The order of the low levels of BLiH⁷⁺ (line with spacings R and 3R/2, R = 0.8 bohr)

Two electrons move in the continuum around fixed nuclei: Li, H and B lie on a line in that order, with spacings R and 3R/2, where R = 0.8. In atomic units Ĥ = h₁ + h₂ + 1/r₁₂, with h = −∇²/2 − 3/r_Li − 1/r_H − 5/r_B. Energies omit the nuclear repulsion, 3/0.8 + 5/1.2 + 15/2 ≈ 15.417. The point group is C∞v, of whose rotations about the z axis only multiples of 45° are used to sort the states. Levels are numbered 1¹Σ⁺, 2¹Σ⁺, … in each sector. How much of their order can be proved?

Bounds are rounded outwards (lower ones down, upper ones up). Gaps come from the printed numbers.

The states of h below −2.72 are counted by the eigenvalues above 1 of its Birman–Schwinger kernel. Expanding that in 1518 Sturmians, with a bound on the rest, shows that eigenvalue number 18 is at most 0.981, so there are only 17: 7×σ + 4×π + δ. Gaussian orbitals |i⟩ approximate those, and 7×σ + 3×π + δ more allow for correlation. Bounds on their residuals prove h ≥ Σ eᵢ|i⟩⟨i| − 2.72(1 − P), where P projects on all 32. These are the main ones used below, with their radius about the centre of charge, their mean inverse distance from each kind of centre (which shows where they sit) and their e:

orbital | √⟨r²⟩ | ⟨1/r_Li⟩ | ⟨1/r_H⟩ | ⟨1/r_B⟩ | e
1σ | 0.862 | 0.50 | 0.84 | 4.99 | −14.844
2σ | 1.17 | 2.75 | 1.52 | 0.58 | −8.476
3σ | 0.948 | 1.24 | 1.49 | 1.17 | −6.326
1π | 1.19 | 0.56 | 0.84 | 1.23 | −5.402
4σ | 1.6 | 0.40 | 0.58 | 1.31 | −4.850
2π | 1.5 | 0.90 | 0.89 | 0.71 | −4.170
5σ | 1.7 | 0.88 | 1.12 | 0.74 | −3.833
6σ | 1.7 | 0.96 | 0.80 | 0.78 | −3.492

Without repulsion a configuration has its bare energy, the sum of its e. A state with an electron outside P is only known to lie above −14.844 − 2.72 = −17.564, a ceiling on every bound from these orbitals. Bazley's projection restores part of the repulsion: by Cauchy–Schwarz, 1/r₁₂ is at least the operator that is (Q r₁₂ Q)⁻¹ on a set Q of configurations and 0 elsewhere, so that replacement lowers every level. Here Q holds all 1024 products, and the true Ĥ in the same space gives upper bounds (12 s). Each gap is relative to the level's distance below the one-electron ion at −14.842.

level | leading configuration (uncertified) | its bare energy | lower | upper | gap
1¹Σ⁺ | (1σ)² 98% | −14.844 − 14.844 = −29.688 | −26.992 | −26.706 | 2.4%
1³Σ⁺ | 1σ 2σ over 99% | −14.844 − 8.476 = −23.320 | −22.756 | −22.741 | 0.19%
2¹Σ⁺ | 1σ 2σ 99% | −14.844 − 8.476 = −23.320 | −22.750 | −22.733 | 0.22%
2³Σ⁺ | 1σ 3σ 98% | −14.844 − 6.326 = −21.170 | −20.227 | −20.210 | 0.32%
3¹Σ⁺ | 1σ 3σ 96% | −14.844 − 6.326 = −21.170 | −20.117 | −20.073 | 0.84%
1³Π | 1σ 1π 93% | −14.844 − 5.402 = −20.246 | −19.236 | −19.217 | 0.43%
1¹Π | 1σ 1π 88% | −14.844 − 5.402 = −20.246 | −19.170 | −19.136 | 0.79%
3³Σ⁺ | 1σ 4σ 97% | −14.844 − 4.850 = −19.694 | −18.722 | −18.675 | 1.2%
4¹Σ⁺ | 1σ 4σ 91% | −14.844 − 4.850 = −19.694 | −18.620 | −18.515 | 2.9%
2³Π | 1σ 2π 92% | −14.844 − 4.170 = −19.014 | −18.345 | −18.316 | 0.83%
2¹Π | 1σ 2π 87% | −14.844 − 4.170 = −19.014 | −18.303 | −18.256 | 1.4%
4³Σ⁺ | 1σ 5σ 76% | −14.844 − 3.833 = −18.677 | −18.087 | −18.066 | 0.65%
5¹Σ⁺ | 1σ 5σ 69% | −14.844 − 3.833 = −18.677 | −18.074 | −18.040 | 1.1%
5³Σ⁺ | 1σ 6σ 80% | −14.844 − 3.492 = −18.336 | −17.624 | −17.577 | 1.7%

The same calculation puts every other level at −17.564 or above, so exactly 5·1 + 2·2 + 5·3 + 2·6 = 36 states lie lower, counting each level's spin and spatial degeneracy. The proved order is 1¹Σ⁺ < {1³Σ⁺, 2¹Σ⁺} < 2³Σ⁺ < 3¹Σ⁺ < 1³Π < 1¹Π < 3³Σ⁺ < 4¹Σ⁺ < 2³Π < 2¹Π < {4³Σ⁺, 5¹Σ⁺} < 5³Σ⁺, with overlapping enclosures in braces.

Separate Temple–Lehmann bounds with correlated Gaussians narrow 1¹Σ⁺ to [−26.7219339, −26.7218980], 1³Σ⁺ to [−22.7422191, −22.7421275] and 1³Π to [−19.22347, −19.22155].

Where one configuration makes up at least half of both a triplet and a singlet of the same symmetry, the best of these enclosures test Hund's rule. The means are those of the pure configuration in each spin:

configuration | levels | ⟨r₁₂⟩ | ⟨1/r₁₂⟩ | singlet − triplet | lower level
1σ 2σ | 1³Σ⁺, 2¹Σ⁺ | 1.87, 1.86 | 0.576, 0.587 | [−0.0078725, 0.0092191] | undecided
1σ 3σ | 2³Σ⁺, 3¹Σ⁺ | 1.26, 1.22 | 0.989, 1.16 | [0.093, 0.154] | triplet
1σ 1π | 1³Π, 1¹Π | 1.09, 1.04 | 1.11, 1.27 | [0.05155, 0.08747] | triplet
1σ 4σ | 3³Σ⁺, 4¹Σ⁺ | 1.14, 1.10 | 1.05, 1.27 | [0.055, 0.207] | triplet
1σ 2π | 2³Π, 2¹Π | 1.82, 1.81 | 0.676, 0.723 | [0.013, 0.089] | triplet
1σ 5σ | 4³Σ⁺, 5¹Σ⁺ | 1.87, 1.86 | 0.704, 0.752 | [−0.008, 0.047] | undecided